How much frustration a ferromagnet on a five-coordinated hexagonal net survives, J = (J₁, −1, −0.5)

Spins 1/2 sit on an infinite five-coordinated hexagonal net. Its 3D cell has six sites (A1 to A6), and A1(1,1,0) is A1 shifted by (1,1,0) cells. Each cell's 15 bonds form three symmetry classes:
class 1, J₁ > 0: A1–A1(1,1,0), A2–A2(1,0,0), A3–A3(1,0,0), A4–A4(0,1,0), A5–A5(0,1,0), A6–A6(1,1,0) (making chains)
class 2, J₂ = −1: A1–A6(0,0,1), A2–A3, A4–A5 (making dimers)
class 3, J₃ = −0.5: A1–A2, A1–A2(0,1,0), A3–A4, A3–A4(−1,−1,0), A5–A6, A5–A6(1,0,0) (making chains)
H = Σ J Sᵢ·Sⱼ counts each bond once, with ħ = 1. Bound J₁*, the largest J₁ at which the fully polarized state is a ground state.

Bounds are rounded outwards (lower ones down, upper ones up). Gaps and percentages come from the printed bounds.

Let p₁, p₂, p₃ average the singlet projector Π = 1/4 − S·S by class. A cell's energy exceeds the polarized state's by −6J₁p₁ + 3p₂ + 3p₃. Three spins obey aΠ₁₂ + bΠ₂₃ ≥ Π₁₃/(1/a + 1/b) for a, b > 0, like conductances in series. The path A1–A6(0,0,1)–A5(0,0,1)–A6(1,0,1)–A1(1,0,0)–A2(1,1,0)–A1(1,1,0) spans a class-1 bond. Sharing each ferromagnetic coupling among that path's symmetry copies gives 1/4 to each of its two class-2 bonds and 1/8 to each of its four class-3 bonds. So J₁* ≥ 1/(2 × 4 + 4 × 8) = 1/40.

To test a magnon, tilt the spins by small angles proportional to u = 3, 0, 0, 3, 5, 5 on A1, A2, A3, A4, A5, A6, changing sign with each step along the second axis. A bond's Π is then proportional to (Δu)², and by class Σ(Δu)² is 2 × 6² + 2 × 10² = 272, 2 × 2² = 8 and 4 × 3² = 36. So J₁* ≤ (8 + 0.5 × 36)/272 = 13/136 < 0.096.

Each of these optimized states lies below the polarized one for J₁ over its entry, by interval arithmetic.
state | J₁* ≤
24 unentangled spins, repeated by (2,0,0) (0,2,0) (0,0,1), with p₁ = 0.50 | 0.096
one 16-site and one 8-site cluster, repeated by (2,0,0) (0,2,0) (0,0,1), with p₁ = 0.52 | 0.093
one 16-site and one 8-site cluster joined by two 4-site, four 3-site and two 2-site gates, repeated by (2,0,0) (0,2,0) (0,0,1), with p₁ = 0.52 | 0.092
A search for compact bound states of two, three or four magnons found none that beats one magnon.

Spread the coefficients of −6J₁p₁ + 3p₂ + 3p₃ over a cluster to make an operator W, perhaps with added terms whose weights cancel over equivalent places. If W ≥ 0, then summing its symmetry copies shows that no state lies below the polarized one, so J₁* ≥ J₁. Here are three of 13 clusters tried with tuned weights, each the best trade-off of bound and simplicity in its size range, except III, picked as a weaker contrast:
I, a hexagon with two of its 16 neighbours and one further site: A1, A2, A2(1,0,0), A1(1,0,0), A2(1,1,0), A2(0,1,0), A6(0,0,1), A6(1,0,1), A5(0,0,1)
II, a square with four of its twelve neighbours and four further sites: A1, A6(0,0,1), A6(1,1,1), A1(1,1,0), A2(0,1,0), A5(0,0,1), A2(1,1,0), A5(0,1,1), A1(1,0,0), A1(0,1,0), A6(1,0,1), A6(0,1,1)
III, a hexagon with six of its 16 neighbours and one further site: A1, A2, A2(1,0,0), A1(1,0,0), A2(1,1,0), A2(0,1,0), A6(0,0,1), A6(1,0,1), A5(0,0,1), A1(0,−1,0), A1(1,1,0), A3(1,0,0), A3(0,1,0)
The table has the best J₁ at which a search by Newton's method certified each, to 0.001, with the number of free weights in brackets.
cluster | sites | equal weights | tuned weights | added pair terms | added four-site terms | gap relative to 0.092 | seconds
I | 9 | 0.022 | 0.024 (2) | 0.040 (6) | 0.040 (7) | 57% | 0.6
II | 12 | 0.040 | 0.041 (3) | 0.042 (5) | not run | 54% | 2
III | 13 | 0.016 | 0.024 (5) | 0.060 (19) | not run | 35% | 8

At J₁ = 0.041, number the sites of II from 1 to 12 and share out these weights evenly:
Π, class 1, total −0.246: −0.1 over 1–4, 2–3; −0.146 over 5–7, 6–8
Π, class 2, total 3: 1.5 over 1–2, 3–4; 1.5 over 9–11, 10–12
Π, class 3, total 3: 1.5 over 1–5, 2–6, 3–8, 4–7; 1.5 over 5–10, 6–11, 7–9, 8–12
Interval Cholesky factorization proves W ≥ 0.0029 outside the polarized multiplet, where it vanishes, so J₁* ≥ 0.041.

The best lower bound is the table's entry for III with added pair terms, whose certificate isn't printed. So 0.060 ≤ J₁* ≤ 0.092. Cluster III closes 52% of the distance from 0.025 to 0.092.